Positive kernels for the spin-3/2 chain with XX couplings 1/r²

Each site n ∈ ℤ has a spin Sₙ of length 3/2 (ħ = 1), and

H = Σₙ Σᵣ J(r) (SˣₙSˣₙ₊ᵣ + SʸₙSʸₙ₊ᵣ),

with J(r) = 1/r² for every r ≥ 1. Bound the ground-state energy per site, e, with no cut-off on the range.

Bounds are rounded outwards (lower ones down, upper ones up), and each term of a lower bound is rounded down. Gaps and percentages come from the printed numbers.

For a block of ℓ adjacent spins with total spin T, let Q(ℓ) = (Tˣ)² + (Tʸ)² ≥ 0. Summed over positions, it holds each pair at distance r < ℓ with weight 2(ℓ − r), and each [(Sˣₙ)² + (Sʸₙ)²] with weight ℓ. Since J = 1, 1/4, 1/9, 1/16, 1/25, 1/36, … is convex, the numbers a(ℓ) = [J(ℓ − 1) − 2J(ℓ) + J(ℓ + 1)]/2 are positive: a(4) = 47/3600, a(5) = 37/7200, a(6) ≈ 0.00243, a(7) ≈ 0.00129, …. Per site, the sum of a(ℓ)Q(ℓ) over ℓ ≥ 4 is ½G(0) [(Sˣₙ)² + (Sʸₙ)²] + Σᵣ G(r) [SˣₙSˣₙ₊ᵣ + SʸₙSʸₙ₊ᵣ], where G equals J for r ≥ 3 and continues inwards along a straight line, G(2) = 23/144, G(1) = 5/24 and G(0) = 37/144. G is called a positive kernel because this operator is nonnegative. Odd blocks have half-integer spin and Q ≥ 1/2, so it is even at least (1/2)[a(5) + a(7) + …] ≥ 0.0036.

Taking that operator out of H leaves J − G = 19/24 at r = 1 and 13/144 at r = 2, and the self-energy −(37/288) [(Sˣₙ)² + (Sʸₙ)²]. This is the sum of the translates of

K = (19/48) (Sˣ₁Sˣ₂ + Sʸ₁Sʸ₂ + Sˣ₂Sˣ₃ + Sʸ₂Sʸ₃) + (13/144) (Sˣ₁Sˣ₃ + Sʸ₁Sʸ₃) − (37/864) [(Sˣ₁)² + (Sʸ₁)² + (Sˣ₂)² + (Sʸ₂)² + (Sˣ₃)² + (Sʸ₃)²],

and so at least K's lowest level per site. The sectors of K begin at −2.2000 for total Sᶻ = ±½ (12 states), −2.037 for ±3/2 (10), −1.666 for ±5/2 (6), −1.053 for ±7/2 (3) and −37/192 ≈ −0.193 for ±9/2 (1). So e ≥ −2.2 + 0.0036 = −2.1964.

A matrix-product state of bond dimension 24, with blocks of over 49 spins bounded piecewise by Cauchy–Schwarz, gives e ≤ −2.031. It has ⟨Q(4)⟩ = 2.15, ⟨Q(5)⟩ = 4.27, ⟨Q(6)⟩ = 2.95, ⟨Q(7)⟩ = 4.95 and ⟨Q(12)⟩ = 5.24. Its Σ a(ℓ)[⟨Q(ℓ)⟩ − min Q(ℓ)] over 4 ≤ ℓ ≤ 49 is 0.073, which is 44% of the gap from −2.031 down to −2.1964.

Using only blocks with ℓ ≥ 6 gives G(0), …, G(4) ≈ 0.1011, 0.0889, 0.0767, 0.0644, 0.0522, so J − G ≈ 0.9111, 0.1733, 0.0467, 0.0103. Sharing each remaining term unevenly among its copies on five spins gives

K = 0.2 (Sˣ₁Sˣ₂ + Sʸ₁Sʸ₂) + 0.25 (Sˣ₂Sˣ₃ + Sʸ₂Sʸ₃) + 0.2611 (Sˣ₃Sˣ₄ + Sʸ₃Sʸ₄) + 0.2 (Sˣ₄Sˣ₅ + Sʸ₄Sʸ₅) + 0.1 (Sˣ₁Sˣ₃ + Sʸ₁Sʸ₃) − 0.0267 (Sˣ₂Sˣ₄ + Sʸ₂Sʸ₄) + 0.1 (Sˣ₃Sˣ₅ + Sʸ₃Sʸ₅) + 0.02335 (Sˣ₁Sˣ₄ + Sʸ₁Sʸ₄) + 0.02335 (Sˣ₂Sˣ₅ + Sʸ₂Sʸ₅) + 0.0103 (Sˣ₁Sˣ₅ + Sʸ₁Sʸ₅) + 0.05 [(Sˣ₁)² + (Sʸ₁)²] − 0.1 [(Sˣ₂)² + (Sʸ₂)²] + 0.0494 [(Sˣ₃)² + (Sʸ₃)²] − 0.1 [(Sˣ₄)² + (Sʸ₄)²] + 0.05 [(Sˣ₅)² + (Sʸ₅)²].

The lowest sectors of K begin at −2.0917 for total Sᶻ = ±½, −2.077 for ±3/2, −2.031 for ±5/2 and −1.906 for ±7/2. So e ≥ −2.0917 + 0.0011 (odd blocks) − 0.0006 (rounding of the couplings) = −2.0912.

Below, couplings that fit in a cluster are bounded by minimizing over density matrices with equal left and right marginals. The longer ones are each set to their least value, about −2.803 J(r), or absorbed in a kernel that equals J at those distances. It is the straight line, or an optimized one that may hold any squares of weighted sums of 25 adjacent spins and reweight the odd blocks. A gap is the distance to −2.031 as a fraction of |e| ≈ 2.031.

spins | ΣJ beyond the cluster | bond by bond | gap | straight line | gap | optimized | gap | its time
3 | 0.39 | −3.031 | 49% | −2.179 | 7.3% | −2.148 | 5.8% | 0.2 s
4 | 0.28 | −2.995 | 47% | −2.137 | 5.2% | −2.119 | 4.3% | 0.4 s
5 | 0.22 | −2.626 | 29% | −2.089 | 2.9% | −2.077 | 2.3% | 23 s

Altogether −2.077 ≤ e ≤ −2.031. The lower bound comes from the table's optimized entry for five spins, by a separate certificate that is not printed. On five spins the optimized kernel leaves a gap of 0.046, 13 times smaller than the 0.595 from bounding far bonds one by one. The kernels there, and the uncertified means of SˣₙSˣₙ₊ᵣ + SʸₙSʸₙ₊ᵣ, are:

r | J | straight-line G | optimized G | mean with the optimized G | in the trial state
0 | – | 0.101 | 0.067 | – | –
1 | 1.0 | 0.089 | 0.052 | −2.452 | −2.405
2 | 0.25 | 0.077 | 0.043 | 2.170 | 2.047
3 | 0.11 | 0.064 | 0.038 | −2.158 | −1.899
4 | 0.063 | 0.052 | 0.038 | 2.344 | 1.792